A quantum Hall bilayer at total filling 1/4 of a Landau level that is 90% n = 1 and 10% n = 0, with bare Coulomb repulsion

Spin-polarized electrons, half in each of two infinite planes, are confined to a Landau level that is 90% n = 1 and 10% n = 0, at total filling ν = 1/4, with no tunnelling. Lengths are in magnetic lengths ℓ, and energies in e²/ℓ. The pair potential is v(r) = 1/r, with transform v̂(k) = 2π/k. The level's form factor is F = 1 − (9/20)x, with x = k². Between the layers it is v_o = v(√(r² + d²)), for separations d = 0.6, 1.5 and 5. We bound ε, the least interaction energy per particle less the uniform mean field, in this projected model.

Bounds are rounded outwards: lower ones and their terms down, and upper ones (the trial states' energies) up. Gaps and percentages come from the printed numbers.

A particle has on average aₘ ≥ 0 partners of relative angular momentum m in its own layer, and bₘ ≥ 0 in the other. The guiding centres Rⱼ have three nonnegative structure factors s = ⟨|Σⱼσⱼ exp(ik·Rⱼ)|²⟩/N, averaged over angles. In s₊, σ = 1 and the mean density's peak is removed; in s₋, σ = ±1 by layer; and in sₓ, σ flips the layer. With [f] = ∫s f exp(−x/2) dx, x = k² and Laguerre's Lₘ(x),

aₘ = 1/4 − 2(−1)ᵐ + ([Lₘ]₊ + [Lₘ]₋)/2, bₘ = 1/4 + ([Lₘ]₊ − [Lₘ]₋)/2, [Lₘ]ₓ = (−1)ᵐ(2 − bₘ).

The last relation holds because swapping a pair's labels is, by the statistics, swapping its positions. Likewise aₘ = 0 for even m. With U_± = F²(v̂ ± v̂_o)/(8π), ε = ε₀ + ([U₊]₊ + [U₋]₋)/2, where ε₀ = −½∫(U₊ + U₋) exp(−x/2) dx = −0.44336, rounded down. Since s ≥ 0, any W ≤ U has [W] ≤ [U], and any Y ≥ 0 has [Y] ≥ 0. A certificate is a W whose moment the constraints bound from below. Interval arithmetic proves each inequality for all x > 0.

d = 0.6.
W₊ = 0.09975L₀ + 0.035L₁ + 0.05845L₂ + 0.0116L₃ = 0.2048 − 0.1867x + 0.09325x²/2 − 0.0116x³/6 ≤ U₊
W₋ = 0.05585L₀ + 0.0187L₁ + 0.03675L₂ + 0.0055L₃ = 0.1168 − 0.1087x + 0.05325x²/2 − 0.0055x³/6 ≤ U₋
Y = 0.0002L₀ − 0.0001L₁ + 0.0001L₂ − 0.0001L₃ = 0.0001 + 0.0002x − 0.0002x²/2 + 0.0001x³/6 ≥ 0

x | 0.5 | 1.2 | 2 | 4 | 6.8 | 8 | 15
U₊ | 0.3513 | 0.0733 | 0.0025 | 0.1041 | 0.4919 | 0.7070 | 2.343
W₊ | 0.1229 | 0.0446 | 0.0024 | 0.0803 | 0.4833 | 0.7053 | 1.370
U₋ | 0.0734 | 0.0233 | 0.0010 | 0.0559 | 0.3217 | 0.4880 | 1.925
W₋ | 0.0690 | 0.0231 | −0.0014 | 0.0493 | 0.3206 | 0.4819 | 1.383
Y | 0.0002 | 0.0002 | 0.0002 | 0.0004 | 0.0021 | 0.0038 | 0.0369

So [W₊]₊ + [W₋]₋ − [Y]ₓ = 0.359 − 0.4096ν + 0.0441b₀ + 0.0537a₁ + 0.0164b₁ + 0.0218b₂ + 0.0171a₃ + 0.0062b₃, and ε ≥ −0.44336 + 0.12830 = −0.31506.

d = 1.5.
W₊ = 0.0962L₀ + 0.03795L₁ + 0.05365L₂ + 0.0113L₃ = 0.1991 − 0.17915x + 0.08755x²/2 − 0.0113x³/6 ≤ U₊
W₋ = 0.0904L₀ + 0.03795L₁ + 0.05275L₂ + 0.0113L₃ = 0.1924 − 0.17735x + 0.08665x²/2 − 0.0113x³/6 ≤ U₋
Y = 0.0001L₀ ≥ 0

x | 0.5 | 1.3 | 1.8 | 4 | 7.1 | 7.4 | 10 | 15
U₊ | 0.2859 | 0.0446 | 0.0076 | 0.0840 | 0.4603 | 0.5074 | 0.9769 | 2.141
W₊ | 0.1202 | 0.0360 | 0.0075 | 0.0624 | 0.4598 | 0.5073 | 0.9018 | 1.005
U₋ | 0.1388 | 0.0309 | 0.0058 | 0.0760 | 0.4437 | 0.4905 | 0.9600 | 2.128
W₋ | 0.1143 | 0.0309 | 0.0026 | 0.0557 | 0.4432 | 0.4893 | 0.8681 | 0.9240
Y | 0.0001 | 0.0001 | 0.0001 | 0.0001 | 0.0001 | 0.0001 | 0.0001 | 0.0001

So [W₊]₊ + [W₋]₋ − [Y]ₓ = 0.3888 − 0.3982ν + 0.0059b₀ + 0.0759a₁ + 0.0009b₂ + 0.0226a₃, and ε ≥ −0.44336 + 0.14462 = −0.29874.

d = 5.
W₊ = 0.133L₀ + 0.064L₁ + 0.0725L₂ + 0.024L₃ + 0.0085L₄ + 0.003L₅ = 0.305 − 0.33x + 0.2255x²/2 − 0.088x³/6 + 0.0235x⁴/24 − 0.003x⁵/120 ≤ U₊
W₋ = W₊ ≤ U₋
Y = 0.001L₀ ≥ 0

x | 0.5 | 1.2 | 2.5 | 5 | 7 | 9.4 | 12.9 | 13.1
U₊ | 0.2185 | 0.0485 | 0.0025 | 0.1747 | 0.4368 | 0.8507 | 1.607 | 1.655
W₊ | 0.1664 | 0.0480 | −0.0087 | 0.1743 | 0.4199 | 0.7938 | 1.511 | 1.551
U₋ | 0.2062 | 0.0481 | 0.0025 | 0.1747 | 0.4368 | 0.8507 | 1.607 | 1.655
Y | 0.0010 | 0.0010 | 0.0010 | 0.0010 | 0.0010 | 0.0010 | 0.0010 | 0.0010

So [W₊]₊ + [W₋]₋ − [Y]ₓ = 0.49 − 0.61ν + 0.001b₀ + 0.128a₁ + 0.048a₃ + 0.006a₅, and ε ≥ −0.44336 + 0.16875 = −0.27461.

Upper bounds come from Hartree–Fock states. In a coherent one every electron is in the layers' even superposition, and in a staggered one each layer has its own shifted copy of the pattern.

State | d = 0.6 | d = 1.5 | d = 5
coherent uniform occupation | −0.0920 | −0.0808 | −0.0667
coherent stripes | −0.2478 (period 5.1) | −0.2222 (period 5.2) | −0.1791 (period 5.1)
coherent triangular Wigner crystal | −0.2770 | −0.2471 | −0.1980
coherent triangular crystal of 2-particle bubbles | −0.2405 | −0.2185 | −0.1760
coherent triangular crystal of 3-particle bubbles | −0.1870 | −0.1752 | −0.1449
staggered stripes | −0.2436 (period 9.6) | −0.2195 (period 7.8) | −0.2117 (period 6.2)
staggered triangular Wigner crystal | −0.2662 | −0.2570 | −0.2505
staggered square Wigner crystal | −0.2785 | −0.2619 | −0.2488
staggered square crystal of 2-particle bubbles | −0.2274 | −0.1949 | −0.1518

Optimized lower bounds follow, first from the pair constraints up to a given m, and last with one group of them left out.

Constraints | d = 0.6 | d = 1.5 | d = 5 | Time
s ≥ 0 alone | −0.4434 | −0.4434 | −0.4434 | –
m ≤ 1 | −0.4434 | −0.4434 | −0.4434 | 0.09 s
m ≤ 3 | −0.3141 | −0.2985 | −0.2953 | 0.2 s
m ≤ 5 | −0.3055 | −0.2814 | −0.2715 | 0.2 s
m ≤ 7 | −0.3049 | −0.2781 | −0.2632 | 0.3 s
m ≤ 11 | −0.3047 | −0.2777 | −0.2590 | 0.4 s
m ≤ 15 | −0.3044 | −0.2775 | −0.2588 | 0.7 s
m ≤ 19 | −0.3042 | −0.2773 | −0.2588 | 1 s
m ≤ 19 without the statistics' zeros | −0.3042 | −0.2773 | −0.2588 | –
m ≤ 18 without aₘ ≥ 0 | −0.3388 | −0.3353 | −0.3351 | –
m ≤ 19 without bₘ ≥ 0 | −0.3279 | −0.2815 | −0.2591 | –
m ≤ 19 without sₓ ≥ 0 | −0.3042 | −0.2773 | −0.2588 | –

With gaps relative to the best trial energy:
At d = 0.6, −0.3042 ≤ ε ≤ −0.2785 (9.2%).
At d = 1.5, −0.2773 ≤ ε ≤ −0.2619 (5.9%).
At d = 5, −0.2588 ≤ ε ≤ −0.2505 (3.3%).

The first amplitudes at the relaxations' optima are uncertified, and 0 means under 0.0005.

m | 0 | 1 | 2 | 3 | 4 | 5 | 6 | 7
pseudopotential Vₘ in a layer | 0.622 | 0.441 | 0.433 | 0.310 | 0.261 | 0.231 | 0.209 | 0.193
d = 0.6, Vₘ across | 0.497 | 0.397 | 0.351 | 0.294 | 0.254 | 0.227 | 0.206 | 0.191
d = 0.6, aₘ | 0 | 0 | 0 | 0 | 0 | 0 | 0 | 1.37
d = 0.6, bₘ | 0 | 0 | 0 | 0 | 0 | 0 | 1.32 | 3.34
d = 1.5, Vₘ across | 0.375 | 0.324 | 0.287 | 0.256 | 0.231 | 0.211 | 0.195 | 0.182
d = 1.5, aₘ | 0 | 0 | 0 | 0 | 0 | 0 | 0 | 0
d = 1.5, bₘ | 0 | 0 | 0 | 0 | 0 | 0.04 | 3.66 | 0.64
d = 5, Vₘ across | 0.178 | 0.169 | 0.161 | 0.155 | 0.148 | 0.143 | 0.138 | 0.133
d = 5, aₘ | 0 | 0 | 0 | 0 | 0 | 0 | 0 | 0
d = 5, bₘ | 0 | 0 | 0 | 0 | 2.23 | 0.43 | 0 | 0